Second-order bounds on the dipole moment μ_z of SF₂

SF₂ lies in the yz plane, with z pointing from S along the bisector of its two equal bonds. It has S–F = 1.62 Å and ∠FSF = 100°. Ĥ is the Coulomb Hamiltonian of 20 electrons (14 more are frozen) in 12 orbitals: 5a₁² 3b₂² 6a₁² 4b₂² 2b₁² 7a₁² 1a₂² 5b₂² 8a₁² 3b₁² of Hartree–Fock (RHF) in cc-pVDZ, and the 2 virtual combinations closest to the STO-3G space. Its rounded integrals define a finite-basis problem, not the continuum one. Energies are in Eh, with totals counted from E(RHF) = −596.333 Eh. The Fock levels are 5a₁ −1.658 (85% on F), 3b₂ −1.621 (94% on F), 6a₁ −0.986 (60% on S), 4b₂ −0.755 (80% on F), 2b₁ −0.734, 7a₁ −0.734, 1a₂ −0.693 (100% on F), 5b₂ −0.658 (100% on F), 8a₁ −0.595 (54% on F), 3b₁ −0.404 (84% on S), 6b₂ 0.224 (74% on S) and 9a₁ 0.247 (65% on S). Percentages are uncertified weights of orbitals on sets of like atoms and, below, of vectors in excitations i → a of the RHF determinant (only the largest are listed).

ψ is the lowest of 480 ¹A₁ states (in C₂v), and A is the dipole moment μ_z, Σqz over all charges q, about the centre of nuclear charge (in D). Operators are projected on these states. Enclose ⟨A⟩ in ψ with a width quadratic in the error of the trial states φ: Ritz vectors in the Hartree–Fock determinant's Krylov spaces. A sharp floor under the second level may be used. Bounds are rounded outwards. Widths are taken from the printed bounds; other table entries, intermediate steps and diagnostics use unrounded values.

As exceptions, shares of the width and ratios quoted in the text come from the printed numbers. The bound s on the sine of φ's angle to ψ is rounded up.

The one-electron matrix of A has the rounded eigenvalues −3.84, −3.81, −2.35, −2.32, −2.27, −2.2, −0.92, −0.91, 0.36, 2.82, 2.85, 5.22, and the frozen electrons add 17.06. Filling the unrounded ones from either end with 10 pairs gives A₋ = −13.9 ≤ A ≤ A₊ = 17.7. The second ¹A₁ level (58% 5b₂ → 6b₂), rounded down, is β = 0.363. A verified Cholesky factorization of Ĥ − β plus a rank-one term proves that only ψ lies below it (this step needs the whole matrix, and is not timed below). Let E and a be the means in φ, r = (Ĥ − E)φ, σ = ‖r‖ and f = (A − a)φ. By Temple and Eckart, the sine of φ's angle to ψ is at most s = σ/√(σ² + (β − E)²).

For x ⊥ φ, subtracting [Ĥ, |x⟩⟨φ| − |φ⟩⟨x|] from A leaves ⟨A⟩ unchanged since ψ is an eigenstate (the hypervirial theorem). In φ, the mean becomes a′ = a − 2⟨r, x⟩ and the spread ρ = ‖f − Kx‖, where K is Ĥ − E projected off φ. Splitting ψ along and across φ then puts ⟨A⟩ between a′ ∓ 2sρ + s²(A∓ − a′ ∓ 2σ‖x‖), and solving Kx ≈ f removes the term linear in s.

Krylov 6 has E = −0.0569 and σ = 0.01224, so s = 0.01224/√(0.01224² + 0.4199²) ≈ 0.0292. It has a = −1.6218, ‖f‖ = 3.785 and ⟨r, f⟩ = −0.00732. On f, K has mean 0.69557 and root mean square 0.70839, so the best multiple is x = (0.69557/0.70839²) f = 1.39 f, with ρ = 3.785×√(1 − (0.69557/0.70839)²) ≈ 0.717. With x minimizing ρ among m vectors f, Kf, …:
m | ms | ρ | ‖x‖ | a′ | 2sρ | lower | upper
0 | – | 3.79 | 0 | −1.6218 | 0.221 | −1.86 | −1.38
1 | 2 | 0.717 | 5.25 | −1.6015 | 0.0418 | −1.66 | −1.54
2 | 10 | 0.458 | 5.44 | −1.6011 | 0.0267 | −1.639 | −1.557
4 | 18 | 0.200 | 5.61 | −1.6038 | 0.0116 | −1.627 | −1.575
8 | 26 | 0.0204 | 5.70 | −1.6053 | 0.00119 | −1.618 | −1.587
16 | 34 | 0.000410 | 5.70 | −1.6052 | 2.39×10⁻⁵ | −1.616 | −1.588

At m = 8 the bounds are −1.6053 − 0.00119 − 0.000850×(12.29 + 0.14) and −1.6053 + 0.00119 + 0.000850×(19.31 + 0.14). The two terms in ρ are then 7.7% of the width, against 92% at m = 0. The last x is 54% 8a₁ → 9a₁, 32% 4b₂ → 6b₂ and 6.1% 7a₁ → 9a₁, and its largest contributions to a′ − a are 0.024 (4b₂ → 6b₂), −0.0088 (8a₁ → 9a₁) and 0.0037 (7a₁ → 9a₁).

Diagonalization gives −1.604967, from which these errors are counted. Each row uses the first m within 15% of its best width, and the last column divides its width by 0.281, the distance from RHF's −1.886 to the uncertified true −1.605 (A₋ or A₊ marks a bound no better than that):
φ | dimension | σ | s | error of a | of the last a′ | width at m = 0 | m used | lower | upper | relative width
RHF | 1 | 0.299 | 0.636 | −0.28 | −0.022 | 25 | 2 | −10 | 9 | 68
Krylov 2 | 2 | 0.129 | 0.299 | −0.21 | −0.0046 | 7.5 | 4 | −3.1 | 0.5 | 13
Krylov 4 | 4 | 0.0377 | 0.0896 | −0.092 | −0.0021 | 1.7 | 8 | −1.72 | −1.44 | 1.0
Krylov 6 | 6 | 0.0122 | 0.0292 | −0.017 | −0.00025 | 0.48 | 8 | −1.618 | −1.587 | 0.11
Krylov 8 | 8 | 0.00437 | 0.0105 | 0.0023 | −3.2×10⁻⁵ | 0.17 | 16 | −1.6064 | −1.6028 | 0.013
Krylov 12 | 12 | 0.000700 | 0.00167 | 0.0022 | −5.3×10⁻⁷ | 0.026 | 16 | −1.605003 | −1.604912 | 0.00032

From Krylov 2 to Krylov 12, s falls 180-fold, the plain width 290-fold and the corrected one 40000-fold. The RHF value, −1.88635504, is first excluded by Krylov 4, and Krylov 12 proves that correlation in this space raises ⟨A⟩ by 0.281352 to 0.281444 D. ⟨A⟩ is negative, as Krylov 4 is the first to prove. Of the uncertified shift, 0.281, changes of occupation (chiefly 4b₂ −0.023, 5b₂ −0.010, 8a₁ −0.029, 6b₂ +0.040 and 9a₁ +0.042) supply 0.124. The other 0.157 is off-diagonal, A_pq times the density matrix, with its largest terms from 4b₂–6b₂ (2×1.93×0.0383 ≈ 0.15), 7a₁–9a₁ (2×1.03×0.0245 ≈ 0.050) and 6a₁–8a₁ (2×2.99×0.00477 ≈ 0.029).

Changing S–F from 1.62 Å, with new orbitals, Krylov 12 gives:
S–F | RHF | range | s | m | ρ | a′ | lower | upper
1.40 Å | −0.38 | [−11.8, 17.8] | 0.00044 | 16 | 5.1×10⁻⁵ | −0.2744604 | −0.2744627 | −0.2744569
1.90 Å | −3.24 | [−16.4, 18.3] | 0.0074 | 16 | 0.0028 | −2.4611 | −2.4619 | −2.4599
2.20 Å | −4.07 | [−18.6, 19.6] | 0.030 | 16 | 0.013 | −2.413 | −2.428 | −2.393
2.60 Å | −4.62 | [−21.1, 22] | 0.26 | 8 | 0.16 | −1.6 | −3.0 | 0.1

So ⟨A⟩ falls at each step up to 1.90 Å.